Certified bond orders and spin correlations of 1,4-naphthoquinodimethane in the Hubbard model

The molecule is C₁₂H₁₀, with the SMILES C=C1C=CC(=C)C2=CC=CC=C12. Its 12 carbons, numbered in that order, have one π orbital each, and the 13 bonds are 1–2–3–4–5–6, 7–8–9–10–11–12, 2–12, 5–7 and 7–12. The Hamiltonian is H = −t Σ hᵢⱼ + U Σ nᵢ↑nᵢ↓, where hᵢⱼ = Σσ (c†ᵢσ cⱼσ + h.c.) hops along a bond. Here t = 1 and U = 3, so energies are in units of t.

Consider the lowest state of this finite lattice model with 12 π electrons and total spin S = Sᶻ = 0, or the equal mixture if there are several. We bound its expectation values of 11 local operators X, such as h₃₄, n₁↑n₁↓ and S₃·S₄. A bond's order is ⟨hᵢⱼ⟩/2.

Bounds are rounded outwards (lower ones down, upper ones up). Ratios and percentages come from the printed numbers.

The Hückel levels are ±2.393, ±1.698, ±1.587, ±1, ±0.863 and ±0.359, so 12 free electrons close a shell below a gap of 0.718. Atom by atom, the frontier orbitals are (0.55, 0.20, −0.31, −0.31, 0.20, 0.55, −0.17, −0.09, 0.14, 0.14, −0.09, −0.17) at −0.359 and (0.55, −0.20, −0.31, 0.31, 0.20, −0.55, 0.17, −0.09, −0.14, 0.14, 0.09, −0.17) at 0.359. A Lanczos vector of spin 0 over 853,776 determinants shows that the lowest singlet has ⟨H⟩ ≤ −8.8320, against −7.5699 for the best determinant found, a correlation energy of 1.2621. So that singlet's ⟨X⟩ lies between the least and greatest values over all moments that obey its ceiling on ⟨H⟩, make ⟨A†B⟩ a positive semidefinite matrix, and have ⟨A†Z⟩ = 0 for Z = Σnᵢ − 12 and the total Sᶻ and S⁺. They are also invariant under spin rotations, particle–hole conjugation and the symmetry (1↔6, 2↔5, 3↔4, 7↔12, 8↔11, 9↔10). A and B run over 1, cᵢσ, nᵢ, nᵢ↑nᵢ↓, cᵢ↑cᵢ↓ and the spins Sᵢ and the families below, together with adjoints, spin-rotated images and i ↔ j.

level | added | moments | ⟨H⟩ ≥ | room under the ceiling | room/correlation energy | seconds for all X
1 | nᵢ↓cᵢ↑ on the 12 atoms | 222 | −9.6878 | 0.8558 | 68% | 1.7
2 | Sᶻᵢcⱼ↑ + S⁻ᵢcⱼ↓ on the 13 bonds | 426 | −9.2191 | 0.3871 | 31% | 3.3
3 | Sᶻᵢcₖ↑ + S⁻ᵢcₖ↓ on the 18 pairs i, k two bonds apart; c†ⱼ↓cᵢ↑cᵢ↓ on the 13 bonds; c†ᵢσ cⱼσ′ and cᵢσ cⱼσ′ on the 13 bonds | 1688 | −9.0357 | 0.2037 | 16% | 59
4 | stationarity conditions, ⟨[H, A†B]⟩ = 0, true of any eigenstate, for A and B of the form cᵢ↑ or nᵢ↓cᵢ↑ | 1726 | −9.0331 | 0.2011 | 16% | 62

Each end of each interval on ⟨X⟩ has its own verified certificate.

X | free electrons | level 1 | level 2 | level 3 | level 4 | symmetry-averaged trial state
h₁₂ | 1.579 | [0.25, 1.83] | [0.56, 1.72] | [0.736, 1.628] | [0.844, 1.492] | 1.308
h₂₃ | 0.909 | [0.06, 1.66] | [0.29, 1.46] | [0.412, 1.300] | [0.538, 1.175] | 0.822
h₂,₁₂ | 0.786 | [0.00, 1.52] | [0.23, 1.32] | [0.372, 1.175] | [0.495, 1.039] | 0.723
h₃₄ | 1.621 | [−0.13, 1.96] | [0.44, 1.85] | [0.759, 1.762] | [0.894, 1.574] | 1.361
h₇₈ | 1.234 | [0.15, 1.73] | [0.45, 1.58] | [0.638, 1.466] | [0.771, 1.321] | 1.090
h₃₄ − h₂,₁₂ | 0.835 | [−1.06, 1.56] | [−0.46, 1.30] | [−0.109, 1.164] | [0.080, 0.952] | 0.638
n₁↑n₁↓ | 0.250 | [0.00, 0.25] | [0.019, 0.186] | [0.034, 0.163] | [0.054, 0.134] | 0.097
n₇↑n₇↓ | 0.250 | [0.03, 0.31] | [0.069, 0.247] | [0.093, 0.224] | [0.123, 0.204] | 0.162
S₁·S₃ | 0.000 | [−0.72, 0.72] | [−0.54, 0.68] | [−0.175, 0.178] | [−0.171, 0.172] | 0.087
S₂·S₁₂ | −0.058 | [−0.67, 0.67] | [−0.41, 0.10] | [−0.297, 0.035] | [−0.274, 0.026] | −0.101
S₃·S₄ | −0.246 | [−0.74, 0.74] | [−0.65, 0.03] | [−0.596, −0.121] | [−0.520, −0.157] | −0.409

Level 2 proves that the interaction lowers ⟨n₁↑n₁↓⟩ and that the interaction lowers ⟨n₇↑n₇↓⟩. Level 4 proves that bond 3–4 has a higher order than 2–12. No level proves that the interaction lowers ⟨S₃·S₄⟩ or that the spins on atoms 1 and 3 are ferromagnetically correlated, as in the trial state. Subtracting level 4's intervals of h₃₄ and h₂,₁₂ would give [−0.145, 1.079], 1.40 times as wide as bounding the difference itself. Stationarity narrows the intervals by 3% for S₁·S₃ up to 38% for n₇↑n₇↓.

A worse trial state raises the ceiling. At level 3 the interval for h₂,₁₂ then grows like this:

ceiling raised by | room | interval | width/√room
0 | 0.2037 | [0.372, 1.175] | 1.8
0.2 | 0.4037 | [0.208, 1.325] | 1.8
0.6 | 0.8037 | [−0.021, 1.522] | 1.7
3 | 3.2037 | [−0.801, 1.958] | 1.5

From the first row to the third, the width goes as the room to the power 0.48, near the ½ expected if the least energy at fixed ⟨X⟩ is quadratic in ⟨X⟩.